Bosons at fillings 2/3, 3/2 and 30 of the lowest Landau level, with V₀ = 1, V₂ = 2, V₄ = 1 and V₆ = 0.3

Spinless bosons on the infinite plane are confined to the lowest Landau level, with ν particles per flux quantum. A pair with relative angular momentum m costs Vₘ, with V₀ = 1, V₂ = 2, V₄ = 1 and V₆ = 0.3, and all others zero. We bound e, the least energy per particle, in this projected model.

Bounds are rounded outwards: lower ones down, and upper ones (the trial states' energies) up. Gaps and percentages come from the printed numbers.

The guiding centres Rⱼ have a structure factor s = ⟨|Σⱼ exp(ik·Rⱼ)|²⟩/N ≥ 0, averaged over angles and without the mean density's peak. Write x = k² and [f] = ∫s f exp(−x/2) dx. A particle has on average aₘ = 2ν − 2(−1)ᵐ + [Lₘ] ≥ 0 partners of relative angular momentum m, with Laguerre's Lₘ(x). The statistics make aₘ = 0 for odd m. With U = L₀ + 2L₂ + L₄ + 0.3L₆ = 43/10 − (49/5)x + (25/4)x² − (5/3)x³ + (11/48)x⁴ − (3/200)x⁵ + (1/2400)x⁶, e = ½ΣVₘaₘ = 4.3ν − 4.3 + [U]/2. Since s ≥ 0, any W ≤ U has [W] ≤ [U]. A certificate is a W whose moment the constraints bound from below. Interval arithmetic proves each inequality for all x > 0.

ν = 2/3.
W = −0.58L₁ + 1.49L₂ − 0.34L₃ + 0.71L₄ − 0.17L₅ + 0.19L₆ = 1.3 − 4.51x + 5.88x²/2 − 4.6x³/6 + 2.71x⁴/24 − 0.97x⁵/120 + 0.19x⁶/720 ≤ U

x | 0.5 | 1 | 1.5 | 2 | 4 | 6 | 10 | 15
U | 0.7680 | −0.7021 | −0.9115 | −0.4200 | 3.447 | 10.30 | 72.97 | 596
W | −0.3090 | −0.9316 | −0.9242 | −0.5284 | 2.944 | 10.28 | 68.26 | 592

So [W] = 6.96 − 2.6ν + 1.49a₂ + 0.71a₄ + 0.19a₆, and e ≥ −43/30 + 196/75 = 1.18.

ν = 3/2.
W = −0.55L₁ + 1.44L₂ − 0.33L₃ + 0.66L₄ − 0.22L₅ + 0.1L₆ = 1.1 − 3.48x + 3.71x²/2 − 2.11x³/6 + 1.06x⁴/24 − 0.38x⁵/120 + 0.1x⁶/720 ≤ U

x | 0.5 | 1.3 | 2 | 4 | 5.4 | 7 | 10 | 14.5
U | 0.768 | −0.938 | −0.420 | 3.447 | 7.508 | 17.43 | 72.97 | 483
W | −0.218 | −0.947 | −0.639 | 2.986 | 7.484 | 16.18 | 64.02 | 482

So [W] = 6.6 − 2.2ν + 1.44a₂ + 0.66a₄ + 0.1a₆, and e ≥ 2.15 + 1.65 = 3.8.

ν = 30.
W = −0.4L₁ + 1.1L₂ + 0.7L₄ − 0.4L₅ = 1 − 2.6x + 1.3x²/2 + 1.2x³/6 − 1.3x⁴/24 + 0.4x⁵/120 ≤ U

x | 0.5 | 1.2 | 2 | 4.5 | 7 | 10 | 16.5
U | 0.768 | −0.901 | −0.420 | 4.641 | 17.43 | 72.97 | 1110
W | −0.116 | −0.942 | −0.760 | 4.627 | 9.219 | 31.67 | 1100

So [W] = 5.2 − 2ν + 1.1a₂ + 0.7a₄, and e ≥ 124.7 − 27.4 = 97.3.

From above, a condensate with one vortex in each cell of area 2π has e = νΣU(G²) exp(−G²/2), over all reciprocal vectors. The triangular lattice's first shells, of six each, have G² = 4π/√3 times 1, 3 and 4, where U = 19.89, 8026 and 66940. The table sums all shells, unrounded, and its rectangular lattice is the best of 93 shapes tried. Laughlin's 1/p state has aₘ = 0 for m < p, so its energy is at most the largest that the constraints then allow.

State | ν = 2/3 | ν = 3/2 | ν = 30
triangular vortex lattice | 5.72 | 12.9 | 258
square vortex lattice | 5.64 | 12.7 | 254
rectangular vortex lattice, sides 1 : √10 | 4.51 | 10.2 | 203
domains of Laughlin's 1/2 and a vortex lattice | 5.27 (lattice at ν = 3/4) | 11.5 (lattice at ν = 7/4) | –

Optimized lower bounds follow, first from the pair constraints up to a given m, and last with one group of them left out.

Constraints | ν = 2/3 | ν = 3/2 | ν = 30 | Time
m ≤ 6 | 1.21 | 3.8 | 99 | 0.02 s
m ≤ 7 | 1.21 | 3.8 | 99 | 0.02 s
m ≤ 11 | 1.39 | 4.2 | 104 | 0.04 s
m ≤ 15 | 1.40 | 4.2 | 104 | 0.04 s
m ≤ 19 | 1.40 | 4.2 | 105 | 0.06 s
m ≤ 19 without the statistics' zeros | 0 | 1.4 | 86 | –
m ≤ 19 without aₘ ≥ 0 | −2.93 | −0.1 | 96 | –

With gaps relative to the best trial energy:
At ν = 2/3, 1.40 ≤ e ≤ 4.51 (69%).
At ν = 3/2, 4.2 ≤ e ≤ 10.2 (59%).
At ν = 30, 105 ≤ e ≤ 203 (48%).

The first amplitudes at the relaxations' optima are uncertified, and 0 means under 0.0005.

m | 0 | 2 | 4 | 6
ν = 2/3: aₘ with pair constraints | 2.82 | 0 | 0 | 0
in the best trial state | 2.37 | 1.27 | 2.38 | 5.75
ν = 3/2: aₘ with pair constraints | 8.46 | 0 | 0 | 0
in the best trial state | 5.34 | 2.85 | 5.34 | 12.94
ν = 30: aₘ with pair constraints | 186.89 | 0 | 0.68 | 77.13
in the best trial state | 106.72 | 57.03 | 106.90 | 258.80